A lower bound from an effective Hamiltonian: 4 electrons in 4 orbitals of formyl chloride with its O–C bond stretched to 2.05 Å

Formyl chloride (CHClO, SMILES O=CCl), with its O–C bond stretched from 1.18 to 2.05 Å. We keep 4 electrons in 4 atom-centred combinations of RHF/cc-pVDZ orbitals, and freeze the other 28. They are 1 = p(O→C), 2 = sp(C→O), 3 = pz(O), 4 = pz(C).
H = Σ h_pq E_pq + ½ Σ (pq|rs) (E_pq E_rs − δ_qr E_ps), where E_pq = a†_p↑ a_q↑ + a†_p↓ a_q↓. It is defined by these rounded integrals, in millihartree, with h_pq = h_qp and (pq|rs) = (qp|rs) = (rs|pq). Any others are small, and are set to zero.
h11 = −2000, h22 = −1797, h33 = −1939, h44 = −1370, h12 = −122, h34 = −23
(11|11) = 807, (11|22) = 337, (11|33) = 715, (11|44) = 255, (22|22) = 710, (22|33) = 306, (22|44) = 551, (33|33) = 783, (33|44) = 237, (44|44) = 572
(12|12) = 6, (13|13) = 41, (14|14) = 1, (23|23) = 1, (24|24) = 78, (34|34) = 1
(11|12) = −25, (11|34) = −4, (22|12) = 5, (22|34) = −2, (33|12) = −22, (33|34) = −6, (44|12) = 1, (44|34) = −6
(12|34) = 2, (13|23) = −1, (13|24) = 5, (14|23) = 1, (14|24) = 3, (23|24) = 3

The aim is a lower bound on the lowest singlet level of one symmetry from a small matrix. The search is for the few configurations that have to be treated exactly. The exact low levels and their states were computed first, by diagonalization. No proof relies on them, but they were used to pose the problem, and help to choose the symmetry, where to start, which bounds to try or keep and when to stop. A ket such as |udud⟩ is the normalized, spin-adapted configuration with those occupations n1, n2, …, where u and d are single electrons that raise and lower the running spin by ½ (Condon–Shortley phases, creators in orbital order). Numbers are shown rounded, so 0.00 need not be exactly zero, and bounds are rounded outwards. Any number whose inputs aren't all shown comes from unrounded values, and a list of the lowest or largest may stop within a tie.

Setting up
Every term of H conserves the parity of n3 + n4. E₁ ≤ E₂ ≤ … are the levels of H on the 12 singlet configurations of 4 electrons with n3 + n4 even.
Measure energies from ⟨udud|H|udud⟩ = −4758.5. The mean field of |udud⟩, F_pq = h_pq + Σ_r n_r [(pq|rr) − ½(pr|rq)], has F11 = −313.5, F22 = −290.5, F33 = −311, F44 = −81, F12 = −154 and F34 = −36.5.
The lowest diagonal energies:
  |udud⟩ at 0, |0220⟩ at 1.5, |2200⟩ at 17.5, |uudd⟩ at 107, |ud20⟩ at 209.5, |20ud⟩ at 392.5

Round 1
Gershgorin's theorem, with positive weights w, comes from a square (w_g c_f ± w_f c_g)² in the amplitudes of each two coupled configurations. Outside a chosen model space, it puts H above the diagonal matrix G_f = H_ff − R_f/w_f, with R_f = Σ |H_fg| w_g over the others outside. If the model space has m configurations, then by min-max level m + 1 is at least the lowest row G_f.
Take |udud⟩ as the model space. To reach a target t, start at w = 1 and keep raising each weight to the first whole number above R_f/(H_ff − t).
Take the target t = −200, the best for the fold below of ten that were tried, each raised by bisection as far as limited weights allow. Two rows fall short, needing 412/201.5 = 2.0 for |0220⟩ and 509/409.5 = 1.2 for |ud20⟩. The weights settle at 7 for |0220⟩; 5 for |ud20⟩; 2 for |2200⟩; 1 elsewhere. For example:
  |0220⟩: 1.5 − (226·5 to |ud20⟩ + 41·2 to |2200⟩ + 145 to 5 others)/7 = −192
Let i and j run over a model space, and on the span of the other configurations let H be at least a diagonal matrix with entries b_f > e. Completing the square in their amplitudes folds them into the effective Hamiltonian M_ij = H_ij − Σ_f H_if H_fj/(b_f − e) (Löwdin's partitioning). As H − e has no more negative eigenvalues than M − e, and M falls as e rises, level k is at least the lesser of e and M's k-th eigenvalue.
Fold into |udud⟩, with b_f = G_f and e = −295. This e is a round value near the best one, which was found numerically. The largest terms:
  |20ud⟩: coupling −239; H_ff = 392.5, b_f − e = 555
  |ud20⟩: coupling −52; H_ff = 209.5, b_f − e = 131
  |uudd⟩: coupling 101; H_ff = 107, b_f − e = 277
  |02ud⟩: coupling −197; H_ff = 438.5, b_f − e = 295
Then:
  M11 = 0 − 197²/295 − 239²/555 − 101²/277 − … = −296.72
So E₁ ≥ −296.8.
A configuration with the coupling v to M's eigenvector costs the bound v²/(b_f − e), against a second-order estimate of v²/(H_ff − e). Moving it into the model space should save about the difference, but moving in a low configuration may instead raise every b_f.
Candidates:
  |20ud⟩: H_ff = 392.5, v = −239, cost 103, estimate 83
  |ud20⟩: H_ff = 209.5, v = −51.6, cost 20, estimate 5.3
  |0220⟩: H_ff = 1.5, v = −1, cost 0.010, estimate 0.003
  |02ud⟩: H_ff = 438.5, v = −197, cost 131, estimate 53
Moving in each pair, with a new scan of the targets for each, but keeping equal weights where they do nearly as well:
  |20ud⟩ and |ud20⟩, with t = −90: E₁ ≥ −244.8
  |20ud⟩ and |0220⟩, with t = −30: E₁ ≥ −244.3
  |20ud⟩ and |02ud⟩, with t = −190: E₁ ≥ −240.4
  |ud20⟩ and |0220⟩, with equal weights: E₁ ≥ −240.0
  |ud20⟩ and |02ud⟩, with t = −90: E₁ ≥ −254.4
  |0220⟩ and |02ud⟩, with t = −50: E₁ ≥ −254.5

Round 2
Take |udud⟩, |ud20⟩ and |0220⟩ as the model space. Equal weights give:
  |2200⟩: 17.5 − (78 to |2002⟩ + 6.9 to |uudd⟩ + 4.2 to |20ud⟩ + 6.2 to 3 others) = −78
  |uudd⟩: 107 − (8.7 to |2002⟩ + 6.9 to |2200⟩ + 6.9 to |0022⟩ + 16.9 to 5 others) = 68
  |2002⟩: 415.5 − (209.3 to |ud02⟩ + 78 to |2200⟩ + 52.3 to |20ud⟩ + 56.7 to 4 others) = 19
The other six rows are at least 269. So E₄ ≥ −78.
Fold into |udud⟩, |ud20⟩ and |0220⟩, with b_f = G_f and e = −240. The largest terms:
  |2200⟩: couplings −6, 1.4, 41; H_ff = 17.5, b_f − e = 162
  |2020⟩: couplings 3, −269, 6; H_ff = 1248.5, b_f − e = 1431
  |20ud⟩: couplings −239, −1, 0; H_ff = 392.5, b_f − e = 510
  |uudd⟩: couplings 101, 3.7, −8.7; H_ff = 107, b_f − e = 308
  |02ud⟩: couplings −197, 3, −51; H_ff = 438.5, b_f − e = 611
Then:
  M11 = 0 − 239²/510 − 197²/611 − 101²/308 − … = −214.1
  M22 = 209.5 − 268.7²/1431 − 3.7²/308 − 4.2²/626 − … = 159.0
  M33 = 1.5 − 41²/162 − 78²/626 − 51²/611 − … = −23.1
  M13 = −1 − 197·51/611 + 101·8.7/308 + 6·41/162 + … = −12.3
  M23 = −226.3 + 269·6/1431 − 4.2·78/626 − 1.4·41/162 + … = −225.7
M's lower triangle:
  |udud⟩: −214.1
  |ud20⟩: −51.6, 158.96
  |0220⟩: −12.26, −225.68, −23.1
Its eigenvalues are −240.0, −152.0 and 313.7. So E₁ ≥ −240.
The eigenvector for E₁ is (0.85, 0.34, 0.40). Candidates:
  |2200⟩: H_ff = 17.5, v = 11.6, cost 0.83, estimate 0.52
  |20ud⟩: H_ff = 392.5, v = −205, cost 82, estimate 66
  |2002⟩: H_ff = 415.5, v = −0.85, cost 0.003, estimate 0.001
  |uudd⟩: H_ff = 107, v = 84.4, cost 23, estimate 20.5
  |02ud⟩: H_ff = 438.5, v = −187, cost 57, estimate 52
Moving in each pair, with a new scan of the targets for each, but keeping equal weights where they do nearly as well:
  |2200⟩ and |20ud⟩, with equal weights: E₁ ≥ −229.55
  |2200⟩ and |2002⟩, with equal weights: E₁ ≥ −233.99
  |2200⟩ and |uudd⟩, with equal weights: E₁ ≥ −236.78
  |2200⟩ and |02ud⟩, with equal weights: E₁ ≥ −232.42
  |20ud⟩ and |2002⟩, with equal weights: E₁ ≥ −229.05
  |20ud⟩ and |uudd⟩, with equal weights: E₁ ≥ −227.46
  |20ud⟩ and |02ud⟩, with equal weights: E₁ ≥ −225.38
  |2002⟩ and |uudd⟩, with equal weights: E₁ ≥ −232.52
  |2002⟩ and |02ud⟩, with equal weights: E₁ ≥ −227.93
  |uudd⟩ and |02ud⟩, with equal weights: E₁ ≥ −231.93

Round 3
Take |udud⟩, |ud20⟩, |0220⟩, |20ud⟩ and |02ud⟩ as the model space. Equal weights give:
  |2200⟩: 17.5 − (78 to |2002⟩ + 6.9 to |uudd⟩ + 4.2 to |ud02⟩ + 2 to 2 others) = −74
  |uudd⟩: 107 − (8.7 to |2002⟩ + 6.9 to |2200⟩ + 6.9 to |0022⟩ + 7.1 to 3 others) = 77
  |2002⟩: 415.5 − (209 to |ud02⟩ + 78 to |2200⟩ + 41 to |0022⟩ + 16 to 3 others) = 71.5
The other four rows are at least 283. So E₆ ≥ −74.
Fold into |udud⟩, |ud20⟩, |0220⟩, |20ud⟩ and |02ud⟩, with b_f = G_f and e = −225.38. The largest terms:
  |2200⟩: couplings −6, 1.4, 41, 4.2, 0; H_ff = 17.5, b_f − e = 152
  |2020⟩: couplings 3, −269, 6, −52, 0; H_ff = 1248.5, b_f − e = 1469
  |2002⟩: couplings −1, 0, 0, −52, 0; H_ff = 415.5, b_f − e = 297
  |uudd⟩: couplings 101, 3.7, −8.7, 4.9, −4.9; H_ff = 107, b_f − e = 303
  |ud02⟩: couplings −52, 1, 0, 3, −1; H_ff = 669.5, b_f − e = 509
  |0022⟩: couplings −6, 4.2, 78, 0, −4.2; H_ff = 441.5, b_f − e = 616
Then:
  M11 = 0 − 101²/303 − 52²/509 − 6²/152 − … = −39.46
  M22 = 209.50 − 268.7²/1469 − 3.7²/303 − 4.2²/616 − … = 160.27
  M33 = 1.50 − 41²/152 − 78²/616 − 8.7²/303 − … = −19.74
  M44 = 392.50 − 52²/297 − 52²/1469 − 4.2²/152 − … = 381.20
  M24 = −1 − 269·52/1469 − 3.7·4.9/303 − 1.4·4.2/152 + … = −10.68
M's lower triangle:
  |udud⟩: −39.46
  |ud20⟩: −52.10, 160.27
  |0220⟩: 4.27, −225.99, −19.74
  |20ud⟩: −240.24, −10.68, −0.79, 381.20
  |02ud⟩: −194.99, 3.09, −50.49, 6.09, 436.95
Its eigenvalues are −225.37, −149.26, 305.86, 411.26 and 576.73. So E₁ ≥ −225.38.

A trial state for E₁
Let ψ be the normalized lowest state in a trial space of selected configurations, with the mean μ (an upper bound), the residual r = (H − μ)ψ and the variance σ² = |r|². Select |udud⟩, |ud20⟩, |0220⟩, |20ud⟩ and |02ud⟩. Then μ = −194.5 and σ² = 19100. Here ψ = 0.70|udud⟩ + 0.48|0220⟩ + 0.36|ud20⟩ + 0.28|20ud⟩ + 0.25|02ud⟩.
The largest |r| are 106 on |2020⟩, 68 on |uudd⟩ and 35 on |ud02⟩. Add all above 30, which takes the trial space from five to nine configurations. Then μ = −220.5 and σ² = 1100.

Result
So E₁ lies in [−225.38, −220.5], a window of 4.88. Diagonalization gives E₁ = −223.33 and E₂ = −149 (computed).